Where are the electrons of Sb⁴⁰⁺?

Sb⁴⁰⁺ (sodium-like antimony) has 11 electrons and a fixed nucleus, with H = Σᵢ(−½∇ᵢ² − 51/rᵢ) + W (continuum, nonrelativistic, atomic units), where W sums 1/rᵢⱼ over 55 pairs. Let n count the electrons within R of the nucleus. Bound ⟨n⟩ in an exact ground state, of energy E, for R = 0.042, 0.11 and 0.23 bohr.

Bounds are rounded outwards (lower ones down, upper ones up). The gap and percentages come from the printed numbers.

The Hartree–Fock determinant [Ne] 3s ²S gives E ≤ −4873.3. So for any number t, a lower bound L on H + tn gives, in the ground state, t⟨n⟩ ≥ L − E ≥ L + 4873.3. Smearing the 11 electrons to Gaussians of width s lowers their repulsion, and their difference from a screening charge (charges q shaped like exp(−r²/a²)) has a positive Coulomb energy. Dropping that square gives Onsager's inequality W ≥ Σᵢu(rᵢ) − D, with u(r) = maxₛ[Σq erf(r/√(a² + s²))/r − 1/(√(2π)s)] and D = ΣΣqq′/√(π(a² + a′²)). That leaves independent electrons, whose lowest levels we add up. At t = 0, (q, a) = (1.8, 0.03), (6, 0.088), (3.1, 0.19) gives D ≤ 490.51 (the unrounded sum of self-energies near 43.1, 163, 20.2 and cross terms near 131, 32.7, 100). At a few radii, with one term for each Gaussian and the smeared electron's self-energy last, adding the terms as rounded:

r | best s | u(r) | screened charge 51 − ru
0.02 | 0.022 | 50 + 73 + 18 − 18 = 123 | 48.5
0.05 | 0.031 | 32.4 + 66.2 + 17.8 − 12.9 = 103.5 | 45.8
0.1 | 0.049 | 17.8 + 50.4 + 16.4 − 8.1 = 76.5 | 43.4
0.2 | 0.095 | 9.0 + 29.1 + 12.7 − 4.2 = 46.6 | 41.7
0.5 | 0.26 | 3.58 + 11.88 + 6.03 − 1.53 = 19.96 | 41.0

Lower bounds on the filled levels of −½∇² − 51/r + u are 1s² −1183.76, 2s² −253.76, 2p⁶ −246.07, 3s −104.74, so E ≥ −4456.20 − 490.51 ≥ −4946.8. That gap, 73.5 or 1.5% of the upper bound's size, gets divided by t, so t can't be small, while a large t distorts the atom.

The term tn is a barrier of radius R for t > 0, which bounds the count from below, and a well for t < 0, which bounds it from above. The screening is refitted each time. The table has the best t of a round series, and, if that gives information, a smaller and a larger one.

R | t | L | count
0.042 | 200 | −4557.6 | ≥ 1.57
0.042 | 500 | −4028.0 | ≥ 1.69
0.042 | 1000 | −3329.2 | ≥ 1.54
0.042 | −150 | −5259.4 | ≤ 2.58
0.042 | −300 | −5591.7 | ≤ 2.40
0.042 | −700 | −6612.3 | ≤ 2.49
0.11 | 50 | −4639.3 | ≥ 4.68
0.11 | 100 | −4365.2 | ≥ 5.08
0.11 | 200 | −3920.9 | ≥ 4.76
0.11 | −70 | −5427.4 | ≤ 7.92
0.11 | −150 | −6031.7 | ≤ 7.73
0.11 | −300 | −7286.2 | ≤ 8.05
0.23 | 70 | −4253.0 | ≥ 8.86
0.23 | 150 | −3504.8 | ≥ 9.12
0.23 | 300 | −2854.5 | ≥ 6.72
0.23 | −300 | −8166.2 | ≤ 10.98
0.23 | −700 | −12542.5 | ≤ 10.96
0.23 | −1500 | −21324.1 | ≤ 10.97

For the barrier of height 150 and radius 0.23, (q, a) = (1.8, 0.031), (5, 0.095), (4.1, 0.26) gives D ≤ 389.47 and, per electron, the lower bounds 1s² −1050.44, 2s² −125.06, 2p⁶ −113.50, 3s −83.31, so H + tn ≥ −3115.31 − 389.47 ≥ −3504.8. Hence ⟨n⟩ ≥ (−3504.8 + 4873.3)/150 ≥ 9.12. Keeping the screening of t = 0 would give only 9.05.

For the well of depth 700 and radius 0.23, (q, a) = (1.5, 0.028), (5.4, 0.081), (4.1, 0.14) gives D ≤ 533.29 and, per electron, the lower bounds 1s² −1878.57, 2s² −943.19, 2p⁶ −938.21, 3d −736.41, so H + tn ≥ −12009.19 − 533.29 ≥ −12542.5. Hence ⟨n⟩ ≤ (−12542.5 + 4873.3)/(−700) ≤ 10.96.

Taking the best rows, and that the count lies between 0 and 11:

R | subshells with ⟨r⟩ < R | determinant's count | certified count | enclosed charge 51 − ⟨n⟩
0.042 | 1s | 2.00 | 1.69 to 2.40 | 48.60 to 49.31
0.11 | 1s 2p | 6.39 | 5.08 to 7.73 | 43.27 to 45.92
0.23 | 1s 2s 2p | 10.01 | 9.12 to 10.96 | 40.04 to 41.88

The intervals span 36%, 41% and 18% of the determinant's counts. On average at most 1.88 electrons lie beyond 0.23 bohr, and at least 0.04 do.